Magnetization curves of an Ising model on the fcc lattice, with J₁, J₂, J₄ and J₅

The infinite fcc lattice consists of the integer points (x, y, z) with x + y + z even, with metric R² = x² + y² + z². Each site has a spin σ = ±1, and H = Σ J σᵢσⱼ, counting each pair once, with couplings labelled by symmetry class.

class | R² | example | pairs per site
1 | 2 | (0,0,0) to (1,1,0) | 6
2 | 4 | (0,0,0) to (2,0,0) | 3
4 | 8 | (0,0,0) to (2,2,0) | 6
5 | 10 | (0,0,0) to (3,1,0) | 12

Bound the least energy per site E₀ at each magnetization M from 0 to 1, for (J₁, J₂, J₄, J₅) = (8, −4, 1, 2), (10, −6, 1, 3), (10, 2, −9, 4), (5, −3, 2, 2) and (3, −1, 1, 1).

With spatial averages M = ⟨σ⟩ and C = ⟨σᵢσⱼ⟩, the energy per site is E = 6J₁C₁ + 3J₂C₂ + 6J₄C₄ + 12J₅C₅. An inequality that holds in every state of a small cluster can be averaged over all the cluster's symmetry images. That makes it a linear constraint on these moments in any configuration, periodic or not. Below, a, b, c, … are the values on a cluster's sites, in order, and brackets give the classes of their pairs. Coexisting domains of two structures attain the chord between their points (M, E). Kanamori's method proves a chord to be E₀ by writing E minus the chord as a sum of nonnegative terms.

For (8, −4, 1, 2), E = 48C₁ − 12C₂ + 6C₄ + 24C₅. A search of periodic cells suggests these structures, with moments (M, C₁, C₂, C₄, C₅):
I: σ = −1 only where y ≡ 0 mod 2 (2-site cell, L1₀ order); (0, −1/3, 1, 1, −1/3); E = −30
II: σ = −1 only where 2x + z ≡ 0 mod 4 (4-site cell, D0₂₂ order); (1/2, 0, 2/3, 1/3, 0); E = −6
III: σ = +1 everywhere; (1, 1, 1, 1, 1); E = 66

On the right triangle a (0,0,0), b (2,0,0), c (0,2,0) [ab, ac in class 2; bc in 4], ⟨(b+c−a)²⟩ = 3 − 4C₂ + 2C₄ ≥ 1, as the sum is odd, so L₁ = 1 − 2C₂ + C₄ ≥ 0.
On the tetrahedron a (0,0,0), b (3,1,0), c (3,0,1), d (0,1,1) [ad, bc in 1; ab, ac, bd, cd in 5], ⟨(a+b+c+d−1)²⟩ = 5 − 8M + 4C₁ + 8C₅ ≥ 1, so L₂ = 1 − 2M + C₁ + 2C₅ ≥ 0.
On the regular tetrahedron a (0,0,0), b (1,1,0), c (1,0,1), d (0,1,1) [all pairs in class 1], ⟨(a+b+c+d−1)²⟩ = 5 − 8M + 12C₁ ≥ 1, so L₃ = 1 − 2M + 3C₁ ≥ 0.
Chord I–II is exact, as E − (48M − 30) = 6L₁ + 12L₂ + 12L₃ ≥ 0.
On (0,0,0), (3,1,0) [in class 5], L₄ = ⟨(1−a)(1−b)⟩ = 1 − 2M + C₅ ≥ 0.
On (0,0,0), (1,1,0) [in class 1], L₅ = ⟨(1−a)(1−b)⟩ = 1 − 2M + C₁ ≥ 0.
Chord II–III is exact, as E − (144M − 78) = 6L₁ + 24L₄ + 48L₅ ≥ 0.

So in a field, with energy E − hM, M = 0 for 0 < h < 48, M = 1/2 for 48 < h < 144 and M = 1 for h > 144. A linear program at fixed M also bounds E₀, starting from the range that the one-site moment leaves each term alone (Fréchet's inequalities). The table gives its bound at the M of I and II as larger clusters are admitted, and the worst gap there, relative to the 30 by which I beats a random arrangement with the same M, which has E = 0.

M | 0 | 1/2 | gap
each term alone (Fréchet) | −90 | −12 | 200%
plus L on ≤ 3 sites | −78 | −6 | 160%
plus L on ≤ 4 sites | −30 | −6 | 0

For (10, −6, 1, 3), E = 60C₁ − 18C₂ + 6C₄ + 36C₅. The candidates are:
I: M = 0, E = −44
IV: σ = −1 only at (0,0,0), with periods (2,0,0), (0,2,0), (0,0,2) (4-site cell, L1₂ order); (1/2, 0, 1, 1, 0); E = −12
III: M = 1, E = 84

Chord I–IV is exact, as E − (64M − 44) = 6L₁ + 18L₂ + 14L₃ + 6(1 − C₂) ≥ 0.
Chord IV–III is exact, as E − (192M − 108) = 6L₁ + 36L₄ + 60L₅ + 6(1 − C₂) ≥ 0.
So M = 0 for 0 < h < 64, M = 1/2 for 64 < h < 192 and M = 1 for h > 192. At M = 0 the linear program's bound, with Fréchet's inequalities always kept, drops from −44 to −56 without L₁, −68 without L₂ and −72 without L₃. No other single L matters there.

For (10, 2, −9, 4), E = 60C₁ + 6C₂ − 54C₄ + 48C₅. The candidates are:
I: M = 0, E = −84
V: σ = −1 only at (0,0,0), (1,0,1), (1,0,3), with periods (2,2,0), (2,0,2), (0,2,2) (8-site cell); (1/4, −1/6, 1/2, 1, −1/6); E = −69
IV: M = 1/2, E = −48
VI: σ = −1 only at (0,0,0), with periods (2,2,0), (2,0,2), (0,2,2) (8-site cell); (3/4, 1/2, 1/2, 1, 1/2); E = 3
III: M = 1, E = 60

On a (1,0,−1), b (0,1,−1), c (1,−1,0), d (0,0,0), e (2,0,0), f (−1,1,0), g (1,1,0), k (0,2,0), l (0,−1,1), m (−1,0,1), o (1,0,1), p (0,1,1), r (0,0,2), add these lines, whose means follow the arrows:
  −2(e + k + r) − 3(a + b + c + f + l + m) − 6(d + g + o + p) → −48M
  6(ag + bg + co + dg + do + dp + fp + go + gp + lo + mp + op) + 3(ab + ac + ad + bd + bf + cd + cl + df + dl + dm + eg + eo + fm + gk + kp + lm + or + pr) → 126C₁
  3(ao + bp + cg + fg + lp + mo) + 2(de + dk + dr) → 24C₂
  −4(ek + er + kr) − 6(am + bl + cf) → −30C₄
  3(ar + br + ck + ef + em + kl) → 18C₅
Over 2¹³ states the least sum is −54, so L₆ = 9 − 8M + 21C₁ + 4C₂ − 5C₄ + 3C₅ ≥ 0.
Chord I–V is exact, as E − (60M − 84) = (87/4)L₂ + (9/4)L₃ + (3/2)L₆ + (93/2)(1 − C₄) ≥ 0.
On the sites of L₆, add:
  −6(e + k + r) − 9(a + b + c + f + l + m) − 18(d + g + o + p) → −144M
  6(ag + bg + co + dg + do + dp + fp + go + gp + lo + mp + op) + 3(ab + ac + ad + bd + bf + cd + cl + df + dl + dm + eg + eo + fm + gk + kp + lm + or + pr) → 126C₁
  3(ao + bp + cg + fg + lp + mo) + 2(de + dk + dr) → 24C₂
  −4(ek + er + kr) − 6(am + bl + cf) → −30C₄
  3(ar + br + ck + ef + em + kl) → 18C₅
Over 2¹³ states the least sum is −78, so L₇ = 13 − 24M + 21C₁ + 4C₂ − 5C₄ + 3C₅ ≥ 0.
Chord V–IV is exact, as E − (84M − 90) = (87/4)L₂ + (9/4)L₃ + (3/2)L₇ + (93/2)(1 − C₄) ≥ 0.
On a (1,0,−1), b (0,1,−1), c (2,1,−1), d (1,2,−1), e (0,0,0), f (2,0,0), g (1,1,0), k (3,1,0), l (0,2,0), m (1,3,0), o (1,0,1), p (0,1,1), r (2,1,1), s (1,2,1), add:
  −4(c + d + r + s) − 5(f + k + l + m) − 6(a + b + o + p) − 10(e + g) → −80M
  2(ae + be + eg + eo + ep) + ab + ac + af + ag + bd + bg + bl + cd + cf + cg + dg + dl + fg + fo + fr + gl + go + gp + gr + gs + lp + ls + op + or + ps + rs → 36C₁
  ao + bp + cr + ds + ef + el + gk + gm → 8C₂
  −(as + br + cp + do) − 2km → −6C₄
  2(am + bk + kp + mo) + ek + em + fm + kl → 12C₅
Over 2¹⁴ states the least sum is −38, so L₈ = 19 − 40M + 18C₁ + 4C₂ − 3C₄ + 6C₅ ≥ 0.
Chord IV–VI is exact, as E − (204M − 150) = 39L₄ + 33L₅ + (3/2)L₈ + (99/2)(1 − C₄) ≥ 0.
On (0,0,0), (2,0,0) [in class 2], L₉ = ⟨(1−a)(1−b)⟩ = 1 − 2M + C₂ ≥ 0.
Chord VI–III is exact, as E − (228M − 168) = 48L₄ + 60L₅ + 6L₉ + 54(1 − C₄) ≥ 0.
So M = 0 for 0 < h < 60, M = 1/4 for 60 < h < 84, M = 1/2 for 84 < h < 204, M = 3/4 for 204 < h < 228 and M = 1 for h > 228. At M = 0 the linear program's bound drops from −84 to −772/7 without L₂ and −90 without L₆. No other single L matters there.

For (5, −3, 2, 2), E = 30C₁ − 9C₂ + 12C₄ + 24C₅. The candidates are:
VII: σ = −1 only where 2x + z ≡ 0, 1 mod 4 (4-site cell, chalcopyrite-like order); (0, −1/3, 1/3, −1/3, −1/3); E = −25
VIII: σ = −1 only where 2y − z ≡ 0, 1, 5 mod 8 (8-site cell); (1/4, −1/6, 1/3, −1/6, −1/6); E = −14
II: M = 1/2, E = −2
IX: σ = −1 only at (0,0,0), (2,1,1), (2,3,1), (0,0,2), (1,2,3), (3,2,3), with periods (4,0,0), (0,4,0), (0,0,4) (32-site cell); (5/8, 1/4, 1/2, 1/4, 1/4); E = 12
III: M = 1, E = 57

On the regular tetrahedron a (0,0,0), b (2,2,0), c (2,0,2), d (0,2,2) [all pairs in class 4], ⟨(a+b+c+d−1)²⟩ = 5 − 8M + 12C₄ ≥ 1, so L₁₀ = 1 − 2M + 3C₄ ≥ 0.
On the tetrahedron a (0,0,0), b (2,0,0), c (0,2,0), d (0,0,2) [ab, ac, ad in 2; bc, bd, cd in 4], ⟨(b+c+d−a−1)²⟩ = 5 − 4M − 6C₂ + 6C₄ ≥ 1, so L₁₁ = 2 − 2M − 3C₂ + 3C₄ ≥ 0.
Chord VII–VIII is exact, as E − (44M − 25) = 12L₂ + 6L₃ + L₁₀ + 3L₁₁ ≥ 0.
On a (0,−1,−1), b (−1,0,−1), c (1,0,−1), d (0,1,−1), e (−1,−1,0), f (1,−1,0), g (0,0,0), k (2,0,0), l (−1,1,0), m (1,1,0), o (0,2,0), p (0,−1,1), r (−1,0,1), s (1,0,1), t (0,1,1), u (0,0,2), add:
  −5g − 6(a + b + c + d + e + f + l + m + p + r + s + t) − 11(k + o + u) → −110M
  2(ck + do + fk + km + ks + lo + mo + ot + pu + ru + su + tu) + ab + ac + ae + af + ag + bd + be + bg + bl + cd + cf + cg + cm + dg + dl + dm + eg + ep + er + fg + fp + fs + gl + gm + gp + gr + gs + gt + lr + lt + ms + mt + pr + ps + rt + st → 60C₁
  ad + ap + bc + br + cs + dt + ef + el + fm + lm + pt + rs − (gk + go + gu) → 9C₂
  3(ko + ku + ou) + at + bs + cr + dp + em + fl → 15C₄
  2(ao + au + bk + bu + cu + du + ek + eo + fo + kl + kr + op) → 24C₅
Over 2¹⁶ states the least sum is −46, so L₁₂ = 46 − 110M + 60C₁ + 9C₂ + 15C₄ + 24C₅ ≥ 0.
Chord VIII–II is not proved: E − (48M − 291/11) = (120/11)L₂ + (50/11)L₃ + (3/11)L₁₀ + (36/11)L₁₁ + (1/11)L₁₂ ≥ 0 falls 5/11 short, at moments (4/11, −1/11, 1/3, −1/11, −1/11) for which no structure was found.
On a (1,0,−1), b (0,1,−1), c (1,−1,0), d (0,0,0), e (2,0,0), f (−1,1,0), g (1,1,0), k (0,2,0), l (0,−1,1), m (−1,0,1), o (1,0,1), p (0,1,1), r (2,1,1), s (1,2,1), t (0,0,2), u (1,1,2), add:
  −9(a + b + c + e + f + k + l + m + r + s + t + u) − 15(d + g + o + p) → −168M
  2(ac + ad + ae + ag + bd + bf + bg + bk + cd + ce + co + df + dg + dl + dm + do + dp + eg + eo + fk + fp + gk + go + gp + gr + gs + kp + lm + lo + lt + mp + mt + op + or + ot + ou + ps + pt + pu + rs + ru + su) → 84C₁
  ao + bp + cg + de + dk + dt + fg + gu + lp + mo + os + pr → 12C₂
  am + as + bl + br + cf + cu + ek + et + fu + kt + lr + ms → 12C₄
  at + au + bt + bu + ck + cs + ef + em + fr + kl + ls + mr → 12C₅
Over 2¹⁶ states the least sum is −72, so L₁₃ = 6 − 14M + 7C₁ + C₂ + C₄ + C₅ ≥ 0.
Chord II–IX is exact, as E − (112M − 58) = (45/2)L₄ + (39/2)L₅ + (7/2)L₁₁ + (3/2)L₁₃ ≥ 0.
On (0,0,0), (2,2,0) [in class 4], L₁₄ = ⟨(1−a)(1−b)⟩ = 1 − 2M + C₄ ≥ 0.
Chord IX–III is exact, as E − (120M − 63) = 24L₄ + 30L₅ + 3L₁₁ + 3L₁₄ ≥ 0.
So M = 0 for 0 < h < 44, M = 5/8 for 112 < h < 120 and M = 1 for h > 120. This leaves out the structures next to an unproved chord. At M = 0 the linear program's bound drops from −25 to −41 without L₂, −373/13 without L₃ and −27 without L₁₀. No other single L matters there.

For (3, −1, 1, 1), E = 18C₁ − 3C₂ + 6C₄ + 12C₅. The candidates are:
VII: M = 0, E = −13
VIII: M = 1/4, E = −7
X: σ = −1 only at (0,0,0), (1,3,0), (3,3,0), (0,1,1), (2,1,1), (0,0,2), (1,3,2), (3,3,2), (2,1,3), (1,2,3), (3,2,3), with periods (4,0,0), (0,4,0), (0,0,4) (32-site cell); (5/16, −1/8, 7/24, −1/8, −1/8); E = −43/8
II: M = 1/2, E = 0
IX: M = 5/8, E = 15/2
III: M = 1, E = 33

Chord VII–VIII is exact, as E − (24M − 13) = 6L₂ + 4L₃ + L₁₀ + L₁₁ ≥ 0.
Chord VIII–X is not proved: E − (26M − 151/11) = (60/11)L₂ + (36/11)L₃ + (7/11)L₁₀ + (25/22)L₁₁ + (1/22)L₁₂ ≥ 0 falls 5/22 short.
Chord X–II is not proved: E − ((86/3)M − 485/33) = (52/11)L₂ + (76/33)L₃ + (5/33)L₁₀ + (29/22)L₁₁ + (7/66)L₁₂ ≥ 0 falls 4/11 short, at moments (4/11, −1/11, 1/3, −1/11, −1/11) for which no structure was found.
Chord II–IX is exact, as E − (60M − 30) = (21/2)L₄ + (15/2)L₅ + (3/2)L₁₁ + (3/2)L₁₃ ≥ 0.
Chord IX–III is exact, as E − (68M − 35) = 12L₄ + 18L₅ + L₁₁ + 3L₁₄ ≥ 0.
So M = 0 for 0 < h < 24, M = 5/8 for 60 < h < 68 and M = 1 for h > 68. This leaves out the structures next to an unproved chord. At M = 0 the linear program's bound drops from −13 to −21 without L₂, −201/13 without L₃ and −15 without L₁₀. No other single L matters there.

The searches whose results were kept took 2 s.